A ground-state mean from energy bounds: a multi-spin Ising model in a transverse field on a strip of three triangles

Each site has a spin ½ with Pauli matrices X, Y, Z, and a string is a product of these. Enclose ⟨O⟩ in any ground state, for
  (a) H = −Z₁Z₂Z₃ − Z₂Z₃Z₄ − Z₃Z₄Z₅ − X₁ − X₂ − X₃ − X₄ − X₅
    O = Z₁Z₂Z₃ + Z₂Z₃Z₄ + Z₃Z₄Z₅
  (b) H = Z₁Z₂Z₃ + Z₂Z₃Z₄ + Z₃Z₄Z₅ − X₁ − 2X₂ − 2X₃ − 2X₄ − X₅
    O = −Z₁Z₂Z₃

Bounds are rounded outwards (lower ones down, upper ones up). Percentages come from the rounded numbers as printed.

(a) For an upper bound, start from the state with X₁ = X₂ = X₃ = X₄ = X₅ = 1. With c = cos θ and s = sin θ, U = exp(iθG/2) has U†PU = cP + i·sPG if P anticommutes with G. Apply U in turn for
  G = Y₃Z₄Z₅, c₁ = 24/25, s₁ = 7/25
  G = Y₂Z₃Z₄, c₂ = 24/25, s₂ = 7/25
  G = Y₁Z₂Z₃, c₃ = 24/25, s₃ = 7/25
Only products of the fixed strings have nonzero means in the starting state, so ⟨Z₁Z₂Z₃⟩ = s₃ = 7/25, ⟨Z₂Z₃Z₄⟩ = s₂ = 7/25, ⟨Z₃Z₄Z₅⟩ = s₁ = 7/25, ⟨X₁⟩ = c₃ = 24/25, ⟨X₂⟩ = c₂c₃ = 576/625, ⟨X₃⟩ = c₁c₂c₃ = 13824/15625, ⟨X₄⟩ = c₁c₂ = 576/625, ⟨X₅⟩ = c₁ = 24/25. This gives ⟨H⟩ = −7/25 − 7/25 − 7/25 − 24/25 − 576/625 − 13824/15625 − 576/625 − 24/25 ≤ −5.4879.

If K = H + λO has ⟨K⟩ ≥ L in every state, then in a ground state λ⟨O⟩ is at least L minus the trial energy.

For λ = 1/2, K = −(1/2)Z₁Z₂Z₃ − (1/2)Z₂Z₃Z₄ − (1/2)Z₃Z₄Z₅ − X₁ − X₂ − X₃ − X₄ − X₅. On any set of mutually anticommuting strings P, Σ⟨P⟩² ≤ 1, because the operator Σ⟨P⟩P has the mean Σ⟨P⟩² and squares to that same number. These inequalities can be added with weights. The weighted sets
  3 × {Z₁Z₂Z₃, X₁}
  2 × {Z₁Z₂Z₃, X₃}
  3 × {Z₂Z₃Z₄, X₂}
  2 × {Z₂Z₃Z₄, X₄}
  1 × {Z₃Z₄Z₅, X₃}
  1 × {Z₃Z₄Z₅, X₄}
  3 × {Z₃Z₄Z₅, X₅}
add up to 5⟨Z₁Z₂Z₃⟩² + 5⟨Z₂Z₃Z₄⟩² + 5⟨Z₃Z₄Z₅⟩² + 3⟨X₁⟩² + 3⟨X₂⟩² + 3⟨X₃⟩² + 3⟨X₄⟩² + 3⟨X₅⟩² ≤ 15. By Cauchy–Schwarz, with each squared coupling divided by its coefficient in that sum,
  ⟨K⟩² ≤ 15·((1/4)/5 + (1/4)/5 + (1/4)/5 + 1/3 + 1/3 + 1/3 + 1/3 + 1/3) = 109/4,
so ⟨O⟩ ≥ (−√(109/4) + 5.4879)/(1/2) ≥ 0.535.

For λ = −1, K = −2Z₁Z₂Z₃ − 2Z₂Z₃Z₄ − 2Z₃Z₄Z₅ − X₁ − X₂ − X₃ − X₄ − X₅. The weighted sets
  3 × {Z₁Z₂Z₃, X₁}
  2 × {Z₁Z₂Z₃, X₃}
  3 × {Z₂Z₃Z₄, X₂}
  2 × {Z₂Z₃Z₄, X₄}
  1 × {Z₃Z₄Z₅, X₃}
  1 × {Z₃Z₄Z₅, X₄}
  3 × {Z₃Z₄Z₅, X₅}
add up to 5⟨Z₁Z₂Z₃⟩² + 5⟨Z₂Z₃Z₄⟩² + 5⟨Z₃Z₄Z₅⟩² + 3⟨X₁⟩² + 3⟨X₂⟩² + 3⟨X₃⟩² + 3⟨X₄⟩² + 3⟨X₅⟩² ≤ 15. By Cauchy–Schwarz,
  ⟨K⟩² ≤ 15·(4/5 + 4/5 + 4/5 + 1/3 + 1/3 + 1/3 + 1/3 + 1/3) = 61,
so ⟨O⟩ ≤ (√61 − 5.4879) ≤ 2.323.

Hence 0.535 ≤ ⟨O⟩ ≤ 2.323, which is 30% of [−3, 3]. Numerically (uncertified) ⟨O⟩ ≈ 1.096.

(b) For an upper bound, start from the state with X₁ = X₂ = X₃ = X₄ = X₅ = 1. Apply U in turn for
  G = Y₁Z₂Z₃, c₁ = 40/41, s₁ = −9/41
  G = Z₃Z₄Y₅, c₂ = 40/41, s₂ = −9/41
  G = Z₂Z₃Y₄, c₃ = 40/41, s₃ = −9/41
Then ⟨Z₁Z₂Z₃⟩ = s₁ = −9/41, ⟨Z₂Z₃Z₄⟩ = c₂s₃ = −360/1681, ⟨Z₃Z₄Z₅⟩ = s₂c₃ = −360/1681, ⟨X₁⟩ = c₁ = 40/41, ⟨X₂⟩ = c₁c₃ = 1600/1681, ⟨X₃⟩ = c₁c₂c₃ = 64000/68921, ⟨X₄⟩ = c₂c₃ = 1600/1681, ⟨X₅⟩ = c₂ = 40/41. This gives ⟨H⟩ = −9/41 − 360/1681 − 360/1681 − 40/41 − 2·(1600/1681) − 2·(64000/68921) − 2·(1600/1681) − 40/41 ≤ −8.2635.

For λ = 1, K = Z₂Z₃Z₄ + Z₃Z₄Z₅ − X₁ − 2X₂ − 2X₃ − 2X₄ − X₅. The weighted sets
  1 × {X₁}
  2 × {Z₂Z₃Z₄, X₂}
  2 × {Z₂Z₃Z₄, X₃}
  2 × {Z₃Z₄Z₅, X₄}
  1 × {Z₃Z₄Z₅, X₅}
add up to 4⟨Z₂Z₃Z₄⟩² + 3⟨Z₃Z₄Z₅⟩² + ⟨X₁⟩² + 2⟨X₂⟩² + 2⟨X₃⟩² + 2⟨X₄⟩² + ⟨X₅⟩² ≤ 8. By Cauchy–Schwarz,
  ⟨K⟩² ≤ 8·(1/4 + 1/3 + 1 + 4/2 + 4/2 + 4/2 + 1) = 206/3,
so ⟨O⟩ ≥ (−√(206/3) + 8.2635) ≥ −0.024.

For λ = −3, K = 4Z₁Z₂Z₃ + Z₂Z₃Z₄ + Z₃Z₄Z₅ − X₁ − 2X₂ − 2X₃ − 2X₄ − X₅. The weighted sets
  2 × {Z₁Z₂Z₃, X₁}
  4 × {Z₁Z₂Z₃, X₂}
  4 × {Z₁Z₂Z₃, X₃}
  3 × {Z₂Z₃Z₄, X₄}
  1 × {Z₃Z₄Z₅, X₄}
  2 × {Z₃Z₄Z₅, X₅}
add up to 10⟨Z₁Z₂Z₃⟩² + 3⟨Z₂Z₃Z₄⟩² + 3⟨Z₃Z₄Z₅⟩² + 2⟨X₁⟩² + 4⟨X₂⟩² + 4⟨X₃⟩² + 4⟨X₄⟩² + 2⟨X₅⟩² ≤ 16. By Cauchy–Schwarz,
  ⟨K⟩² ≤ 16·(16/10 + 1/3 + 1/3 + 1/2 + 4/4 + 4/4 + 4/4 + 1/2) = 1504/15,
so ⟨O⟩ ≤ (√(1504/15) − 8.2635)/3 ≤ 0.584.

Hence −0.024 ≤ ⟨O⟩ ≤ 0.584, which is 30% of [−1, 1]. Numerically ⟨O⟩ ≈ 0.207.